The spin of four strongly repelling electrons on a six-site cluster with nine bonds

The six sites have one orbital each, and the nine bonds are 1–2–3–4–5, 1–3, 1–5, 1–6, 2–6 and 3–6. The Hamiltonian is H = −t Σ hᵢⱼ + U Σ nᵢ↑nᵢ↓, where hᵢⱼ = Σσ (c†ᵢσ cⱼσ + h.c.) hops along a bond. Here t = −1, so energies are in units of |t|.

This finite Hubbard model holds four electrons, and E(S) is its lowest energy with total spin S. Which spin does the ground state have at large U, and from which U on can that be proved?

Each U that suffices for the proof is rounded up, as are bounds marked ≤. Ratios come from the printed numbers.

The one-electron levels are −2, −1.23607, −1, 0, 1 and 3.23607. The fully polarized state fills the lowest four, for an energy of −4.2361 at any U. Let T be the hopping, P project on states with no doubly occupied site, and Q = 1 − P. At U = ∞ only PTP is left.

S | multiplets in P | in Q | lowest of T | lowest of PTP
0 | 30 | 75 | −6.4721 | −3.7298
1 | 45 | 60 | −6.2361 | −4.4661
2 | 15 | 0 | −4.2361 | −4.2361

The triplet wins at U = ∞, and since that state feels no repulsion, its energy E* ≈ −4.4661 is an upper bound at every U. For another spin, let γ be the height of PTP above E*, and κ the depth of T below E*, so that Q(H − E*)Q ≥ U − κ. With B = QTP, the Schur complement shows that this spin lies above E* once U > κ + ‖B(PTP − E*)⁻¹B†‖, and more crudely once U > κ + ‖B‖²/γ. For S = 0 the crude value is about 2.0060 + 18.40/0.7363. Keeping all of QHQ gives the exact U at which the spin passes E*. Each value is rounded up and verified (<0.01 s in all), and covers every larger U. S = 2 has no states in Q, and stays above E*.

S | κ | γ | ‖B‖² | U that suffices: crude | with the resolvent | with all of QHQ
0 | 2.0060 | 0.7363 | 18.40 | 27.0 | 13.6 | 8.81

So the ground state is a triplet for every U ≥ 8.81. The crude test asks for 3.1 times that, and the resolvent for 1.54 times. The triplet's own energy is lower at finite U, and an upper bound found at one U holds for all smaller U. Using it in place of E* extends the proof a step at a time.

from U | E(1) ≤ | first other spin to reach it | proved down to U
8.81 | −4.9135 | 0 | 4.46
4.46 | −5.2230 | 0 | 2.89
2.89 | −5.4452 | 0 | 2.09
2.09 | −5.6026 | 0 | 1.63
1.63 | −5.7112 | 0 | 1.35
1.35 | −5.7849 | 0 | 1.18
1.18 | −5.8326 | 0 | 1.07
1.07 | −5.8648 | 0 | 1

Together these prove S = 1 for all U ≥ 1, where we stop. Uncertified values of E(S) − E*, for the spins that depend on U, are:

U | S = 0 | S = 1
0.5 | −1.666 | −1.583
1 | −1.398 | −1.420
2 | −1.006 | −1.157
5 | −0.366 | −0.700
10 | 0.071 | −0.401
20 | 0.371 | −0.211

Other electron numbers N < 6 go the same way.

N | E* | other S | κ | γ | ‖B‖² | U with the resolvent | with all of QHQ
2 | −3.2361 (S = 1) | 0 | 0.7639 | 0.1381 | 13.46 | 17.8 | 13.8
3 | −4.2361 (S = 3/2) | 1/2 | 1.0000 | 0.2720 | 14.35 | 14.3 | 9.72
5 | −3.2361 (S = 5/2) | 1/2 | 4.2360 | 0.0700 | 18.32 | 88.2 | 82.9
5 | the same | 3/2 | 3.0000 | 0.0419 | 13.51 | 82.3 | 78.2